Ground state of a quantum tree with eight Dirichlet ends

The wires are AB, BC, BD, DF, DG, GI, HJ, IK, KL, BO, CO, EO, GO, JO, KO of length 1; CE, EH, JM, HO, IO of length 2. On each, the Hamiltonian is −d²/dx². At an end marked O, ψ = 0. At the vertices A to M, ψ is continuous and its outgoing slopes add up to zero. Bound the lowest level λ₁.

Bounds are rounded outwards (lower ones down, upper ones up), and the tabulated energies are rounded up. Gaps come from the printed bounds.

The total length is 25, and cutting AB, DF, JM or KL would isolate a part from O, so rearrangement onto an interval with one free end gives λ₁ ≥ π²/2500 ≥ 0.00394.

The torsion function w solves −w″ = 1. Its vertex values, named after the vertices, obey Σ(own − neighbour's)/ℓ = Σℓ/2, summed over a vertex's wires, of lengths ℓ:

2A − 2B = 1
−A + 4B − C − D = 2
−2B + 5C − E = 4
−2B + 6D − 2F − 2G = 3
−C + 4E − H = 5
−2D + 2F = 1
−2D + 6G − 2I = 3
−E + 4H − 2J = 5
−2G + 5I − 2K = 4
−2H + 5J − M = 4
−2I + 6K − 2L = 3
−2K + 2L = 1
−J + M = 2

So (A, B, C, D, E, F, G, H, I, J, K, L, M) = (804, 688, 590, 894, 646, 1010, 636, 834, 666, 765, 565, 681, 1229)/232.

wire | ℓ | w, with x from the first end | maximum | ∫w | ∫w²
AB | 1 | 201/58 − x²/2 | 3.466 at A | 3.299 | 10.90
BC | 1 | 86/29 + 9x/116 − x²/2 | 2.969 at x = 9/116 | 2.838 | 8.07
BD | 1 | 86/29 + 161x/116 − x²/2 | 3.853 at D | 3.493 | 12.27
CE | 2 | 295/116 + 65x/58 − x²/2 | 3.171 at x = 65/58 | 5.994 | 18.02
DF | 1 | 447/116 + x − x²/2 | 4.353 at F | 4.187 | 17.55
DG | 1 | 447/116 − 71x/116 − x²/2 | 3.853 at D | 3.381 | 11.53
EH | 2 | 323/116 + 163x/116 − x²/2 | 3.772 at x = 163/116 | 7.046 | 24.98
GI | 1 | 159/58 + 73x/116 − x²/2 | 2.939 at x = 73/116 | 2.889 | 8.35
HJ | 1 | 417/116 + 47x/232 − x²/2 | 3.615 at x = 47/232 | 3.529 | 12.47
IK | 1 | 333/116 + 15x/232 − x²/2 | 2.873 at x = 15/232 | 2.736 | 7.50
JM | 2 | 765/232 + 2x − x²/2 | 5.297 at M | 9.261 | 43.60
KL | 1 | 565/232 + x − x²/2 | 2.935 at L | 2.769 | 7.69
BO | 1 | 86/29 − 143x/58 − x²/2 | 86/29 at B | 1.566 | 3.19
CO | 1 | 295/116 − 237x/116 − x²/2 | 2.543 at C | 1.355 | 2.38
EO | 1 | 323/116 − 265x/116 − x²/2 | 2.784 at E | 1.476 | 2.82
GO | 1 | 159/58 − 65x/29 − x²/2 | 2.741 at G | 1.454 | 2.74
HO | 2 | 417/116 − 185x/232 − x²/2 | 3.595 at H | 4.261 | 11.28
IO | 2 | 333/116 − 101x/232 − x²/2 | 2.871 at I | 3.537 | 7.67
JO | 1 | 765/232 − 649x/232 − x²/2 | 3.297 at J | 1.732 | 3.91
KO | 1 | 565/232 − 449x/232 − x²/2 | 2.435 at K | 1.301 | 2.19

For a positive function, the least value of −w″/w is a lower bound (Barta), so λ₁ ≥ 1/max w ≥ 0.1887. As a trial state, w gives λ₁ ≤ ∫w/∫w² ≈ 68.10/219.1, at most 0.3109.

Grounding one more vertex (ψ = 0 there) gives a lowest level of at most λ₂. The new torsion function peaks at 5.275 for A, 5.240 for B, 57/11 for C, 5.269 for D, 29/6 for E, 5.283 for F, 5.285 for G, 4.293 for H, 5.292 for I, 4.324 for J, 5.295 for K, 5.296 for L and 4.341 for M. With H grounded it has A = 667/198, B = 284/99, C = 229/99, D = 751/198, E = 181/99, F = 425/99, G = 269/99, I = 283/99, J = 3/2, K = 481/198, L = 290/99, M = 7/2 and peaks at F, so Barta gives λ₂ ≥ 0.232.

The energy of w is 68.10/219.1 ≈ 0.3108, and its variance is 25/219.1 − 0.3108² ≈ 0.0175. Temple's inequality needs λ₂ above that energy, so 0.232 is of no use with w. Each further step solves −v″ = w and replaces w by v. The table gives its energy and variance, and Temple's bound both with λ₂ ≥ 0.232 and with λ₂ ≥ 0.348, which an exact count of levels proves.

step | upper | variance | lower, with 0.232 | with 0.348 | smaller gap/upper | time so far
1 | 0.3109 | 0.0175 | no bound | no bound | – | <1 ms
2 | 0.2958 | 0.001648 | no bound | 0.2642 | 11% | 3 ms
3 | 0.2884 | 0.000944 | no bound | 0.2725 | 5.5% | 6 ms
4 | 0.2836 | 0.00062 | no bound | 0.2739 | 3.4% | 9 ms

With the bound on λ₂ at 1.23 times the last energy, this converges slowly. On a wire of length ℓ, a solution of energy k² is fixed by its end values, which allows an exact count. The number of levels below k² is Σ⌊kℓ/π⌋ plus the number of negative Gaussian pivots of the vertex matrix with diagonal Σ cot kℓ and off-diagonals −1/sin kℓ.

Here every kℓ is below π, so only the pivots count.

k | pivots, A to M | count
0.5237 | 1.73, 4.62, 3.17, 4.09, 2.44, 0.745, 2.90, 2.32, 2.66, 2.32, 3.69, 0.647, 0.00028 | 0
0.5238 | 1.73, 4.62, 3.17, 4.09, 2.44, 0.745, 2.90, 2.32, 2.65, 2.31, 3.69, 0.647, −0.00018 | 1

The count alone gives 0.27426 ≤ λ₁ ≤ 0.27437.